Band bottom of a square array of quantum dots with plane group p4

A particle in the infinite continuum has H = −∇²/(4π²) + V. The cell is spanned by perpendicular vectors of length 1. With centres in fractional coordinates, V = −4 in a disc of radius 0.06 centred at (1/2, 1/2); V = −2 in discs of radius 0.13 centred at (0.2, 1/4), (1/4, 0.8), (3/4, 0.2) and (0.8, 3/4); and V = 0 elsewhere. Bound its least energy E₀.

Bounds are rounded outwards (lower ones down, upper ones up), and each term in a sum's upper bound is rounded up. Percentage widths come from the printed numbers.

The discs fill f = π×0.06² ≈ 0.01131 and 4×π×0.13² ≈ 0.21237 of the cell. So ⟨V⟩ ≈ −0.46998, its variance is σ² ≈ 0.8096, and −4 ≤ E₀ ≤ −0.469. Wave vectors are listed in the reciprocal basis, so exp(2πi G·r) is periodic for integers G = (h, j), and |G|² = h² + j². The ground state is periodic, and every wave but the constant has kinetic energy t = |G|² ≥ 1. Temple's bound fails, since 1 − 4 doesn't exceed ⟨V⟩. Capping all those t at 1 lowers H to 1 + V minus the projector on the constant. So E is a lower bound if 1 + V − E is positive, with harmonic mean at least 1. At E = −3.017 that mean is 1/(0.01131/0.017 + 0.21237/2.017 + 0.77632/4.017) ≈ 1.0375.

The Fourier coefficients are V(G) = Σ V f F S, where F = 2J₁(x)/x at x = 2π|G| × radius, and S is the mean of exp(−2πi G·r) over the centres. Let w sum |V(G)|² over a set of equivalent G, so that by Parseval the w total σ². Off the constant, H ≥ t − 4, so by the Schur complement any E below −3 with Σ w/(t − 4 − E) ≤ ⟨V⟩ − E is a lower bound. Try E = −3.001, with F and w calculated from unrounded values:

G | count | t | x | F | S | w | w/(t − 0.999) ≤
(1, 0) | 4 | 1 | 0.38, 0.82 | 0.982, 0.919 | −1, 0.155 | 0.0010066 | 1.0066
(1, 1) | 4 | 2 | 0.53, 1.16 | 0.965, 0.842 | 1, 0 | 0.00762 | 0.0077
(2, 0) | 4 | 4 | 0.75, 1.63 | 0.931, 0.702 | 1, −0.905 | 0.2069 | 0.0690
(2, 1) | 4 | 5 | 0.84, 1.83 | 0.914, 0.637 | −1, −0.448 | 0.1059 | 0.0265
(1, 2) | 4 | 5 | 0.84, 1.83 | 0.914, 0.637 | −1, 0.139 | 5.24×10⁻⁵ | 0.0001
(2, 2) | 4 | 8 | 1.07, 2.31 | 0.864, 0.466 | 1, 0.809 | 0.1586 | 0.0227
(3, 0) | 4 | 9 | 1.13, 2.45 | 0.848, 0.415 | −1, −0.405 | 0.04818 | 0.0061
(3, 1) | 4 | 10 | 1.19, 2.58 | 0.833, 0.368 | 1, −0.182 | 0.000343 | 0.0001
(1, 3) | 4 | 10 | 1.19, 2.58 | 0.833, 0.368 | 1, 0.182 | 0.0175 | 0.0020

The remaining 0.263, or 32% of σ², has t ≥ 13 and adds at most 0.0220. The total, 1.1628, is under ⟨V⟩ − E ≥ 2.5310, so E₀ ≥ −3.001, which beats −3.017.

Now keep all waves below t = Λ, and write [g] for a function's matrix in them. Schur's bound subtracts ([V²] − [V]²)/(Λ − 4 − E) from [V]. Capping the kinetic energy at Λ replaces [V] by [1/(Λ + V − E)]⁻¹ − Λ + E, since a positive g is at least [1/g]⁻¹. Either way, E is a lower bound if t plus that matrix has no eigenvalue below E.

waves | Λ | Ritz (upper) | Schur | capped | width/(⟨V⟩ − E₀) | time
1 | 1 | −0.46 | −3.29 | −3.02 | 1993% | 6 ms
9 | 4 | −0.47 | −1.21 | −0.89 | 327% | 7 ms
21 | 8 | −0.554 | −0.683 | −0.641 | 68% | 7 ms
69 | 25 | −0.594 | −0.607 | −0.606 | 9.3% | 13 ms
193 | 64 | −0.5980 | −0.6003 | −0.6002 | 1.7% | 62 ms
593 | 193 | −0.59845 | −0.59893 | −0.59892 | 0.37% | 0.7 s

So −0.59892 ≤ E₀ ≤ −0.59845. The table's percentages take ⟨V⟩ − E₀ as 0.12847. From 69 waves on, the width falls about as Λ^−1.6. The Ritz state has kinetic energy 0.15, and 1.4% and 34% of its weight in the two sets of discs, which fill 1.1% and 21%.

Second-order perturbation theory has Σw/t ≈ 0.0010 + 0.0038 + 0.0517 + 0.0212 + 1×10⁻⁵ + 0.0198 + 0.0054 + 3×10⁻⁵ + 0.0018, plus at most 0.0203. Its energy, in [−0.596, −0.574], is provably too high.

At other strengths:

V scaled by | ⟨V⟩ | capped, one wave | E₀ from 193 waves
−1 | 0.470 | 0.158 | [0.3749, 0.3763]
0.25 | −0.117 | −0.206 | [−0.1248, −0.1246]
1 | −0.470 | −3.017 | [−0.6002, −0.5980]
4 | −1.880 | −15.013 | [−4.252, −4.202]